Free energy of the Ising model with four-spin terms on the square-kagome lattice

The infinite square-kagome lattice has sites A to F in each cell (x,y). The bonds are A–B, A–C, A–D, A–F(0,−1), B–C(1,0), B–E, B–F(0,−1), C–D, C–E(−1,0), D–E, D–F, E–F and their translates, where a bare letter means cell 0. Each site has a spin + or −, and δᵢⱼ is 1 for equal spins and 0 otherwise. Likewise tᵢⱼₖₗ = 1 marks four spins whose product is +. The Boltzmann weight has a factor 3^δᵢⱼ for each bond and 3^(tᵢⱼₖₗ) for each set of four sites that form a ring of bonds. Z sums these weights on a box of N sites with free boundaries. Bound p = lim (ln Z)/N, which is −βf per site.

Bounds are rounded outwards (lower ones down, upper ones up), and the gaps between them come from the printed numbers.

Give the states +, − independent probabilities (177/178, 1/178) on A, B, D and E; (70/71, 1/71) on C and F. By Gibbs–Bogoliubov, p is at least any state's entropy plus its mean log weight, here 0.0478 + 1.9665 ln 3 + 0.1630 ln 3, so p ≥ 2.3872.

Order the sites by y, then x, then letter, and write the weight as a product of one factor W per site, which depends on that site and on a few earlier ones, its shield. Summing over the last site turns its W into a number R(shield), and so on backwards, so each site multiplies Z by between min R and max R. Moving a positive factor from some sites in one W to their translates in another leaves p unchanged, and can make R more even. Each site is numbered 0, and its shield 1, 2, … is the first k of its list, but always includes those before the semicolon, with which it interacts.
A: F(0,−1); B(−1,0), E(−1,0), F(1,−1), F(−1,0), F(2,−1), F(−2,0), F(3,−1), F(−3,0)
B: A, F(0,−1); F(1,−1), B(−1,0), E(−1,0), F(2,−1), F(−1,0), F(3,−1), F(−2,0)
C: A, E(−1,0), B(−1,0); B, F(1,−1), F(−1,0), F(2,−1), F(−2,0), F(3,−1)
D: C, A; B, F(1,−1), F(−1,0), F(2,−1), F(−2,0), F(3,−1), F(−3,0)
E: D, B, A; F(1,−1), F(−1,0), F(2,−1), F(−2,0), F(3,−1), F(−3,0)
F: E, D; F(−1,0), F(1,−1), F(−2,0), B, F(2,−1), F(−3,0), F(3,−1)
Shield states are listed up to reversing all spins.

With nothing moved, only the sites that interact with site 0 matter.
A: W = 3^δ₀₁, and R = 3 + 1 = 4 always.
B: W = 3^(δ₀₁ + δ₀₂), so R(++) = 9 + 1 = 10, R(+−) = 2×3 = 6.
C: W = 3^(δ₀₁ + δ₀₂ + δ₀₃), so R(+++) = 27 + 1 = 28, R(++−) = R(+−+) = R(+−−) = 9 + 3 = 12.
D: W = 3^(δ₀₁ + δ₀₂), so R(++) = 9 + 1 = 10, R(+−) = 2×3 = 6.
E: W = 3^(t₀₁₂₃ + δ₀₁ + δ₀₂), so R(+++) = 27 + 1 = 28, R(++−) = R(+−+) = R(+−−) = 9 + 3 = 12.
F: W = 3^(δ₀₁ + δ₀₂), so R(++) = 9 + 1 = 10, R(+−) = 2×3 = 6.
Hence 4 × 6 × 12 × 6 × 12 × 6 ≤ e^(6p) ≤ 4 × 10 × 28 × 10 × 28 × 10, and 1.955 ≤ p ≤ 2.494.

At k = 1, move factors from 1,2 of B to 0,1 of A; 2,3 of C to 0,2 of E; 1,2 of D to 0,1 of C; 2,3 of E to 0,1 of B; 1,3 of E to 0,2 of D and 1,2 of F to 0,1 of E.
A: W = 3^δ₀₁ · 2^δ₀₁, and R = 6 + 1 = 7 always.
B: W = 3^(δ₀₁ + δ₀₂) · (1/2)^δ₁₂ · (9/5)^δ₀₁, so R(++) = 81/10 + 1/2 = 43/5, R(+−) = 27/5 + 3 = 42/5.
C: W = 3^(δ₀₁ + δ₀₂ + δ₀₃) · (4/3)^δ₂₃ · (7/4)^δ₀₁, so R(+++) = 63 + 4/3 = 193/3, R(++−) = R(+−+) = 63/4 + 3 = 75/4, R(+−−) = 7 + 12 = 19.
D: W = 3^(δ₀₁ + δ₀₂) · (4/7)^δ₁₂ · (5/4)^δ₀₂, so R(++) = 45/7 + 4/7 = 7, R(+−) = 3 + 15/4 = 27/4.
E: W = 3^(t₀₁₂₃ + δ₀₁ + δ₀₂) · (3/4)^δ₀₂ · (5/9)^δ₂₃ · (4/5)^δ₁₃ · (5/3)^δ₀₁, so R(+++) = 15 + 4/9 = 139/9, R(++−) = 45/4 + 3 = 57/4, R(+−+) = 4 + 27/5 = 47/5, R(+−−) = 25/3 + 5/4 = 115/12.
F: W = 3^(δ₀₁ + δ₀₂) · (3/5)^δ₁₂, and R = 27/5 + 3/5 = 6 always.
Hence 7 × 42/5 × 75/4 × 27/4 × 47/5 × 6 ≤ e^(6p) ≤ 7 × 43/5 × 193/3 × 7 × 139/9 × 6, and 2.157 ≤ p ≤ 2.457.

At k = 3, move factors from 1,2 of B to 0,1 of A; 1,2 of C to 0,3 of A; 1,3 of C to 0,2 of A; 2,3 of C to 0,2 of E; 2,3 of D to 1,0 of B; 1,2 of D to 0,1 of C; 2,3 of E to 0,1 of B; 1,2 of E to 0,3 of D; 1,3 of E to 0,2 of D and 1,2 of F to 0,1 of E.
A: W = 3^δ₀₁ · (9/4)^δ₀₁ · (13/7)^(δ₀₂ + δ₀₃), so R(+++) = 4563/196 + 1 = 4759/196, R(++−) = R(+−+) = 351/28 + 13/7 = 403/28, R(+−−) = 27/4 + 169/49 = 1999/196.
B: W = 3^(δ₀₁ + δ₀₂) · (4/9)^δ₁₂ · (3/2)^δ₀₁ · (12/7)^δ₀₁, so R(+++) = R(++−) = 72/7 + 4/9 = 676/63, R(+−+) = R(+−−) = 54/7 + 3 = 75/7.
C: W = 3^(δ₀₁ + δ₀₂ + δ₀₃) · (7/13)^(δ₁₂ + δ₁₃) · (5/7)^δ₂₃ · (11/6)^δ₀₁, so R(+++) = 3465/338 + 35/169 = 3535/338, R(++−) = R(+−+) = 231/26 + 21/13 = 21/2, R(+−−) = 55/14 + 45/7 = 145/14.
D: W = 3^(δ₀₁ + δ₀₂) · (2/3)^δ₂₃ · (6/11)^δ₁₂ · (13/6)^δ₀₃ · (11/7)^δ₀₂, so R(+++) = 78/7 + 4/11 = 886/77, R(++−) = 54/7 + 13/11 = 685/77, R(+−+) = 13/2 + 33/7 = 157/14, R(+−−) = 2 + 143/21 = 185/21.
E: W = 3^(t₀₁₂₃ + δ₀₁ + δ₀₂) · (7/5)^δ₀₂ · (7/12)^δ₂₃ · (6/13)^δ₁₂ · (7/11)^δ₁₃ · (5/3)^δ₀₁, so R(+++) = 3087/286 + 49/286 = 1568/143, R(++−) = 126/13 + 18/13 = 144/13, R(+−+) = R(+−−) = 35/11 + 441/55 = 56/5.
F: W = 3^(δ₀₁ + δ₀₂) · (3/5)^δ₁₂, and R = 27/5 + 3/5 = 6 always.
Hence 1999/196 × 75/7 × 145/14 × 185/21 × 1568/143 × 6 ≤ e^(6p) ≤ 4759/196 × 676/63 × 21/2 × 886/77 × 56/5 × 6, and 2.232 ≤ p ≤ 2.428.

Next, arbitrary moved factors are optimized for each side separately, the lower one by a local search. The upper bound is then the Markov entropy decomposition, which replaces the entropy per site by that of a site given its shield. Gaps are relative to Δ = p − 1.8833, the gain over uniformly random states, which is 0.508 at the midpoint of the best bounds.
k | shield states | p ≥ | p ≤ | gap/Δ | time
1 | 15 | 2.390 | 2.449 | 12% | 0.2 s
2 | 16 | 2.390 | 2.437 | 9.3% | 0.2 s
3 | 24 | 2.390 | 2.416 | 5.1% | 0.3 s
4 | 48 | 2.391 | 2.404 | 2.6% | 0.3 s
5 | 96 | 2.3910 | 2.3981 | 1.4% | 0.5 s
6 | 192 | 2.3910 | 2.3949 | 0.77% | 0.5 s
7 | 384 | 2.3910 | 2.3926 | 0.31% | 1 s
8 | 768 | 2.3910 | 2.3923 | 0.26% | 7 s
9 | 1,536 | 2.39103 | 2.39156 | 0.10% | 31 s

The table's best lower bound uses factors that break the symmetry as the product state does. The symmetric ones found give only 2.345. At k = 7, the upper bound is 2.494 with nothing moved, no better with one-site factors, 2.3953 with pairs, no better with triples and 2.3926 with four-site factors, as with all factors.

The local distribution that attains the k = 9 upper bound has, uncertified, ⟨δᵢⱼ⟩ = 0.970 and ⟨tᵢⱼₖₗ⟩ = 0.977, against 0.983 and 0.978 in the product state. With the weight 3^(tᵢⱼₖₗ) changed to w^(tᵢⱼₖₗ), w = 5/2 gives p ≤ 2.36194 and w = 18/5 gives p ≤ 2.42131. As p is convex in ln w, with slope (1/6)⟨tᵢⱼₖₗ⟩, chords to p ≥ 2.39103 prove 0.957 ≤ ⟨tᵢⱼₖₗ⟩ ≤ 0.997, averaged over rings.